A particle in a heptomino

· · A ·
· B C D
E F · ·
G · · ·

A to G are unit squares. Bound the lowest eigenvalue λ of the continuum −∇² in the lettered region, with ψ = 0 on its walls. How much does λ rise when one square is removed?

Bounds, including those on each rise, are rounded outwards (lower ones down, upper ones up). Gaps and rises come from the printed bounds.

Enlarging the region lowers λ, so the enclosing 4×4 box gives λ ≥ π²(1/16 + 1/16) ≥ 1.233. Rounding it into a disc of the same area 7 also lowers it (Faber–Krahn), so λ ≥ 2.4048²π/7 ≥ 2.595. Along a wall-to-wall chord of length ℓ, the kinetic energy is at least π²/ℓ² per unit probability. Summed over the axis-parallel chords through a point, 1/ℓ² is 1/9 + 1/4 = 13/36 in B and C; 1/4 + 1/4 = 1/2 in E and F; 1/9 + 1 = 10/9 in D; 1/4 + 1 = 5/4 in A and G. So λ ≥ 13π²/36 ≥ 3.564.

The inscribed 3×1 rectangle BCD gives λ ≤ 10π²/9 ≤ 10.97. A better trial state mixes the normalized ground states of four rectangles, each extended by zero: u₁ on BCD (3×1, level 10.97), u₂ on AC (1×2, level 12.34), u₃ on BF (1×2, level 12.34) and u₄ on EF (2×1, level 12.34). Where they overlap, (∫uᵢuⱼ, ∫∇uᵢ·∇uⱼ) is (0.429, 1.54) for u₁u₂; (0.214, 0.767) for u₁u₃; (0.360, 1.78) for u₃u₄. These are rounded to the safe side, and ψ = 10u₁ + 7u₂ + 4u₃ + 2u₄ has ∫ψ² ≥ 251.94 and ∫|∇ψ|² ≤ 2253.9, so λ ≤ 8.947.

Hersch's method gives each shared edge its own number p, and adds p∫ψ² over that edge to the energy on one side and −p∫ψ² on the other, which changes nothing in total. Each square then separates into intervals with these Robin coefficients at their ends (∞ at walls), and λ is at least the lowest square's level. The table gives each interval's two coefficients and its ground state, with rounded constants and coordinates measured within the square, and adds up the exact levels, each rounded down.

square | x ends: ground state | y ends: ground state | level ≥
A | (∞, ∞): sin(πx) | (−2, ∞): sinh(1.92(1−y)) | 9.86 − 3.67 = 6.19
B | (∞, 0.3): sin(1.74x) | (0.2, ∞): sin(1.69(1−y)) | 3.03 + 2.85 = 5.88
C | (−0.3, 2): sin(0.831(1−x) + 0.39) | (∞, 2): sin(2.29y) | 0.68 + 5.23 = 5.91
D | (−2, ∞): sinh(1.92(1−x)) | (∞, ∞): sin(πy) | −3.67 + 9.86 = 6.19
E | (∞, −0.8): sin(0.759x) | (2, ∞): sin(2.29(1−y)) | 0.57 + 5.23 = 5.80
F | (0.8, ∞): sin(1.96(1−x)) | (∞, −0.2): sin(1.43y) | 3.83 + 2.05 = 5.88
G | (∞, ∞): sin(πx) | (∞, −2): sinh(1.92y) | 9.86 − 3.67 = 6.19

Hence λ ≥ 5.80, set by E. Subdividing tightens this. Each row below uses the optimal p on its grid for the lower bound, and Rayleigh–Ritz with piecewise biquadratic functions for the upper one. Graded parts grow as 1:3:5:… from both ends.

parts per side | numbers p | functions | lower | upper | gap/upper | time
1 | 6 | 13 | 5.92 | 7.79 | 24% | 7 ms
2 equal | 40 | 81 | 6.70 | 7.69 | 13% | 10 ms
4 equal | 192 | 385 | 7.15 | 7.61 | 6.0% | 30 ms
8 equal | 832 | 1665 | 7.37 | 7.58 | 2.8% | 90 ms
8 graded | 832 | 1665 | 7.45 | 7.56 | 1.5% | 90 ms
16 graded | 3456 | 6913 | 7.525 | 7.555 | 0.40% | 0.4 s

The certificate's 5.80 closes 56% of the gap between the chords' 3.564 and the upper bound 7.555.

Removing a square can only raise λ. The same method encloses the new level, here for five of the squares, favouring the well-occupied ones, beside the (uncertified) probability that each held before. Rises are measured from [7.525, 7.555].

removed | probability | lower | upper | rise
A | 7.5% | 8.142 | 8.191 | 7.7% to 8.9%
B, which cuts off ACD | 25% | 9.611 | 9.641 | 27% to 29%
C, which cuts off A and D | 42% | 8.626 | 8.669 | 14% to 16%
D | 4.2% | 7.933 | 7.987 | 5.0% to 6.2%
F, which cuts off EG | 14% | 8.133 | 8.167 | 7.6% to 8.6%